Free energy of a lattice gas with plaquette interactions

Each site of the infinite square lattice is empty (0) or occupied (1). Every 2×2 block has Boltzmann weight 1 with no particle; 2 with just a pair along x or three particles; and is otherwise forbidden. Bound κ = lim Z^(1/N), where Z sums these weights on a rectangle of N sites with free boundaries. The free energy per site is −kT ln κ.

Bounds are rounded outwards (lower ones down, upper ones up). Gaps and percentages come from the printed numbers.

Let λₙ and μₙ be the growth factors of Z per row on an open strip and on a cylinder, with rows of n sites along x. Building Z column by column instead uses a matrix S that is symmetric, because the weights are mirror symmetric. Rayleigh's principle for S, with half of a strip as trial vector, gives κ^(n−m) ≥ λₙ/λₘ for odd m < n, and tr Sⁿ gives κⁿ ≤ μₙ for even n (Calkin–Wilf).

Each growth factor is the top eigenvalue of a transfer matrix T. Rows equivalent under spatial symmetry form one class, as do those joined by a slash, which continue alike. Entry (i, j) sums the weights of all rows of class j that can follow one of class i. Rows that are forbidden, or that nothing can follow, are left out.

Strip of 1, on 0, 1: T = [1 1; 1 1], so λ₁ = 2.
Strip of 2, on 00, 01, 11: T = [1 0 2; 0 0 2; 2 4 0] has the characteristic factor x³ − x² − 12x + 8, so λ₂ ≈ 3.6737.
Cylinder of 2, joined both ways round, on 00, 01, 11: T = [1 0 4; 0 0 4; 4 8 0] has the characteristic factor x³ − x² − 48x + 32, so μ₂ ≈ 7.1145.
Strip of 3, on 000, 001/010/101, 011, 111: T = [1 0 0 4; 0 0 0 4; 0 0 4 0; 4 16 0 0] has the characteristic factor x³ − x² − 80x + 64, so λ₃ ≈ 9.0546.
Cylinder of 3, on 000, 001, 111: T = [1 0 8; 0 0 8; 8 24 0] has the characteristic factor x³ − x² − 256x + 192, so μ₃ ≈ 16.132.
Strip of 4, on 0000, 0001/0010/0101/1001, 0011/1011, 0111, 1111: T = [1 0 0 0 8; 0 0 0 0 8; 0 0 0 8 0; 0 0 16 0 0; 8 56 0 0 0] has the characteristic factor x³ − x² − 512x + 448, so λ₄ ≈ 22.693.
Cylinder of 4, on 0000, 0001/0101, 0111, 1111: T = [1 0 0 16; 0 0 0 16; 0 0 16 0; 16 96 0 0] has the characteristic factor x³ − x² − 1792x + 1536, so μ₄ ≈ 42.405.
Strip of 5, on 00000, 00001/00010/00100/00101/01001/01010/10001/10101, 00011/01011/10011, 00111/10111, 01110, 01111, 11011, 11111: T = [1 0 0 0 0 0 0 16; 0 0 0 0 0 0 0 16; 0 0 0 0 0 16 0 0; 0 0 0 32 0 0 0 0; 0 0 0 0 0 0 16 0; 0 0 48 0 0 0 0 0; 0 0 0 0 16 0 0 0; 16 192 0 0 0 0 0 0] has the characteristic factor x³ − x² − 3328x + 3072, so λ₅ ≈ 57.728.
Cylinder of 6, on 000000, 000001/000101/001001/010101, 000111/010111, 001111, 011111, 111111: T = [1 0 0 0 0 64; 0 0 0 0 0 64; 0 0 0 0 64 0; 0 0 0 64 0 0; 0 0 128 0 0 0; 64 1088 0 0 0 0] has the characteristic factor x³ − x² − 73728x + 69632, so μ₆ ≈ 271.56.
Cylinder of 8, on 00000000, 00000001/00000101/00001001/00010001/00010101/00100101/01010101, 00000111/00010111/00100111/01010111, 00001111/00101111, 00011111/01011111, 00111111, 01110111, 01111111, 11111111: T = [1 0 0 0 0 0 0 0 256; 0 0 0 0 0 0 0 0 256; 0 0 0 0 0 0 0 256 0; 0 0 0 0 0 256 0 0 0; 0 0 0 0 512 0 0 0 0; 0 0 0 768 0 0 0 0 0; 0 0 0 0 0 0 256 0 0; 0 0 1280 0 0 0 0 0 0; 256 11776 0 0 0 0 0 0 0] has the characteristic factor x³ − x² − 3080192x + 3014656, so μ₈ ≈ 1755.1.

Each eigenvalue lies between a Rayleigh quotient and the largest ratio (Tv)ᵢ/vᵢ of a positive vector (Collatz–Wielandt), and what follows uses those enclosures unrounded, or the exact values. The table skips some odd n, takes the best m, and gives the least gap so far in ln κ over the estimated entropy, Δ ≈ 0.241 per site.
n | m | κ ≥ | κ ≤ | gap/Δ | time
2 | 1 | 1.8368 | 2.6674 | 155% | <0.01 s
3 | 1 | 2.1277 | – | 94% | <0.01 s
4 | 3 | 2.5061 | 2.5519 | 7.5% | <0.01 s
5 | 3 | 2.5249 | – | 4.4% | <0.01 s
6 | 5 | 2.5406 | 2.5448 | 0.69% | <0.01 s
8 | 7 | 2.54365 | 2.54412 | 0.077% | <0.01 s
10 | 9 | 2.543990 | 2.544048 | 0.0095% | 0.02 s
12 | 11 | 2.5440325 | 2.5440404 | 0.0013% | 0.03 s
14 | 13 | 2.5440383 | 2.5440395 | 0.00020% | 0.1 s
16 | 15 | 2.54403916 | 2.54403932 | 2.6×10⁻⁵% | 0.7 s

Parity matters here: λ₇/λ₆ = 2.54452 exceeds κ and μ₃^(1/3) = 2.527 is below κ. In ln κ, the row n = 4 lies 6.2% of Δ below the best lower bound and 1.3% above the best upper one, whereas the naive λ₄^(1/4) = 2.183 lies 64% below the lower. Strips and cylinders with rows along y give 2.54381 ≤ κ ≤ 2.54446 up to n = 10.

Altogether 0.933753038 ≤ ln κ ≤ 0.933753102. Averaging each interaction independently, like Pauling, gives κ ≈ 2 × 13/16 = 1.6250, whose logarithm lies 186% of Δ below the lower bound.